Ground state of 6 logarithmic charges on the half-line x > −3 beside 2 fixed charges

6 classical unit charges move on the half-line x > −3, with the pair energy −ln|x − x′|. Each also has the energy U(x) = (1/2)x − 3 ln|x + 3| − 5 ln|x|, from a uniform field, a charge 3 fixed at −3 and a charge 5 fixed at 0. Find the lowest energy E₀, and how many charges lie on each side of 0.

Bounds, including the cost of any other n, are rounded outwards (lower ones down, upper ones up). Gaps come from the printed bounds.

With the order fixed, and the number n of charges left of 0, every term is convex, so the energy lies above its tangent plane and a stationary point is that sector's minimum. Following Stieltjes, let y = Π(x − x_i). The force on x_i from the other mobile charges is y″/(2y′), and must equal U′ = 1/2 − 3/(x + 3) − 5/x. So (x² + 3x)y″ + (−x² + 13x + 30)y′ vanishes at all 6 zeros of y, and is a multiple of y. The leading power fixes the factor as −6x + λ, with λ still free.

Moving −6xy to the left leaves a tridiagonal eigenvalue problem for λ:
1 ↦ 6x
x ↦ 5x² + 13x + 30
x² ↦ 4x³ + 28x² + 66x
x³ ↦ 3x⁴ + 45x³ + 108x²
x⁴ ↦ 2x⁵ + 64x⁴ + 156x³
x⁵ ↦ x⁶ + 85x⁵ + 210x⁴
x⁶ ↦ 108x⁶ + 270x⁵
The leading minors of λ minus this matrix, by the three-term recursion, are
λ
λ² − 13λ − 180
λ³ − 41λ² − 146λ + 5040
λ⁴ − 86λ³ + 1267λ² + 17226λ − 149040
λ⁵ − 150λ⁴ + 6303λ³ − 44674λ² − 1183176λ + 7179840
λ⁶ − 235λ⁵ + 18633λ⁴ − 544309λ³ + 2081974λ² + 100514880λ − 547689600
λ⁷ − 343λ⁶ + 43743λ⁵ − 2516173λ⁴ + 59165536λ³ − 112276332λ² − 11083839120λ + 57211920000

The last has 7 real roots. Each gives a y with a different n, as isolating its zeros in interval arithmetic shows, so every sector is covered. Σx and E use the unrounded zeros.
λ | Σx | zeros | n | E, at least
−12.189 | 120.189 | 7.013, 11.07, 15.709, 21.222, 28.029, 37.146 | 0 | −116.818724
5.572 | 102.428 | −2.059, 9.018, 13.913, 19.545, 26.423, 35.589 | 1 | −111.4189
24.736 | 83.264 | −2.312, −1.649, 11.506, 17.465, 24.496, 33.757 | 2 | −101.6291
45.527 | 62.473 | −2.458, −1.952, −1.344, 14.626, 22.069, 31.531 | 3 | −87.4281
68.083 | 39.917 | −2.557, −2.146, −1.661, −1.113, 18.703, 28.691 | 4 | −68.6674
92.485 | 15.515 | −2.629, −2.284, −1.878, −1.423, −0.935, 24.664 | 5 | −45.1134
118.786 | −10.786 | −2.684, −2.389, −2.04, −1.649, −1.23, −0.795 | 6 | −16.4224
Each sector attains its E, so −116.818724 ≤ E₀ ≤ −116.818723, with n = 0. Any other n costs at least 5.3 more. For n = 0, y ≈ x⁶ − 120.2x⁵ + 5706x⁴ − 136500x³ + 1729000x² − 10950000x + 26950000.

Cluster bounds, for comparison. Averaging over all subsets of m charges, E is 30/(m(m − 1)) times the mean energy of a subset in the weaker field tU, with t = (m − 1)/5. The same equation gives a subset's minimum. The last column is the gap per pair, relative to the unit coupling.
m | t | best positions | minimum | factor | lower bound | gap
2 | 1/5 | 9.801, 30.251 | −8.33696 | 15 | −125.055 | 55%
3 | 2/5 | 8.45, 18.323, 33.315 | −24.19785 | 5 | −120.990 | 28%
4 | 3/5 | 7.756, 14.347, 22.941, 35.079 | −47.58740 | 5/2 | −118.969 | 14%
5 | 4/5 | 7.319, 12.317, 18.334, 25.915, 36.271 | −78.46885 | 3/2 | −117.704 | 5.9%